Coupled CH₃ tops in dimethyl telluride

In dimethyl telluride (SMILES C[Te]C), top 1 is a CH₃ on Te and top 2 a CH₃ on Te. Let φᵢ be top i's angle from the potential's minimum, right-handed about the bond that points out to it. With pᵢ = −i∂/∂φᵢ, yᵢ = 1 − cos 3φᵢ and sᵢ = sin 3φᵢ, the model on the torus is, in cm⁻¹,

H = 5.42p₁² + 5.42p₂² − 0.11p₁p₂ + 172y₁ + 172y₂ + y₁y₂ + 10s₁s₂.

The potential was fitted to MP2/def2-TZVPP energies of relaxed structures (rms error 2 cm⁻¹), and the kinetic terms come from the moments of inertia; the rounded numbers define H. Each pᵢ is conserved modulo 3. Let E(σ₁,σ₂) be the lowest level with pᵢ ≡ σᵢ, and bound E(0,0), E(1,0), E(1,1) and E(1,−1) well enough to order them. All claims are about this model, not about experiment.

Bounds, including derived ones and the separated tops' levels, are rounded outwards (lower ones down, upper ones up), unless marked ≈. The percentage comes from the printed numbers.

First separate the tops, using −0.11p₁p₂ ≥ −0.055(p₁² + p₂²), y₁y₂ ≥ 0 and 10s₁s₂ ≥ −5(s₁² + s₂²). Then H ≥ h₁ + h₂, with h₁ = 5.365p₁² + 172y₁ − 5s₁² and h₂ the same for top 2. Plane waves with a bounded tail give their two lowest levels from below: h₁ has 59.831 and 173.652 for σ = 0, and 59.854 and 172.981 for σ = ±1. The sum of the two tops' lowest levels bounds a sector's lowest level. The smaller sum with one top excited, β, bounds its next level.

sector | separable bound | β
(0,0) | 119.662 | 233.483
(1,0) | 119.685 | 232.812
(1,1) | 119.708 | 232.835
(1,−1) | 119.708 | 232.835

Against the upper bound E(0,0) ≤ 123.059930 found below, this is 3.40 too low (2.8% of E(0,0), in 300 ms), whereas the product state closest to the last Ritz vector below gives E(0,0) ≤ 123.108, 0.048 higher. Switching on one coupling at a time (uncertified), −0.11p₁p₂ moves the level by −0.0015 and leaves a slack of 0.59; y₁y₂ moves the level by 0.036 and leaves a slack of 0.036; 10s₁s₂ moves the level by −0.033 and leaves a slack of 2.8.

In waves with pᵢ = σᵢ + 3kᵢ, the diagonal is the kinetic energy plus 345, and the elements for a step in (p₁, p₂) are −86.5 for ±(3, 0), −86.5 for ±(0, 3), −2.25 for ±(3, 3) and 2.75 for ±(3, −3). Keep |kᵢ| ≤ M. The Ritz vector's mean and variance, evaluated exactly, go into Temple's inequality with β. In the table it first beats the separable bound at M = 3, where it is 123.0757 − 13.740/(233.483 − 123.0757) ≈ 122.951 for E(0,0). Differences between sectors are taken before the levels' bounds are rounded.

M | E(0,0) | E(1,0) − E(0,0) | E(1,1) − E(1,−1) | time
1 | [77, 145] | [−70, 70] | [−77, 77] | 7 ms
2 | [119.3, 124.1] | [−6, 6] | [−7, 7] | 10 ms
3 | [122.95, 123.08] | [−0.16, 0.16] | [−0.26, 0.26] | 30 ms
4 | [123.0588, 123.0601] | [0.0202, 0.0237] | [−0.0033, 0.0033] | 40 ms
5 | [123.059924, 123.059930] | [0.022325, 0.022342] | [−1.9×10⁻⁵, 1.7×10⁻⁵] | 70 ms
6 | [123.059929, 123.059930] | [0.022336, 0.022337] | [−1.387×10⁻⁶, −1.294×10⁻⁶] | 100 ms
7 | [123.059929, 123.059930] | [0.022336, 0.022337] | [−1.3408×10⁻⁶, −1.3405×10⁻⁶] | 100 ms

The sign of E(1,0) − E(0,0) is fixed at M = 4 and the sign of E(1,1) − E(1,−1) is fixed at M = 6. The last row's bounds also put E(1,1) − E(1,0) in [0.022335, 0.022336], so the order in dimethyl telluride is E(0,0) < E(1,0) < E(1,1) < E(1,−1). The splitting E(1,0) − E(0,0) is 669.61 to 669.65 MHz. For independent tops the splittings would add; here the mean of E(1,±1) departs from that by an amount in [1.16×10⁻⁷, 1.17×10⁻⁷]. Alone, and uncertified, −0.11p₁p₂ would make E(1,1) − E(1,−1) equal to −1.4×10⁻⁶, and 10s₁s₂ to −7.8×10⁻¹⁰.

Gaps and ratios use the printed bounds unless stated. Intermediate decimals and uncertified values are each rounded from full precision. The conclusions use the row M = 7.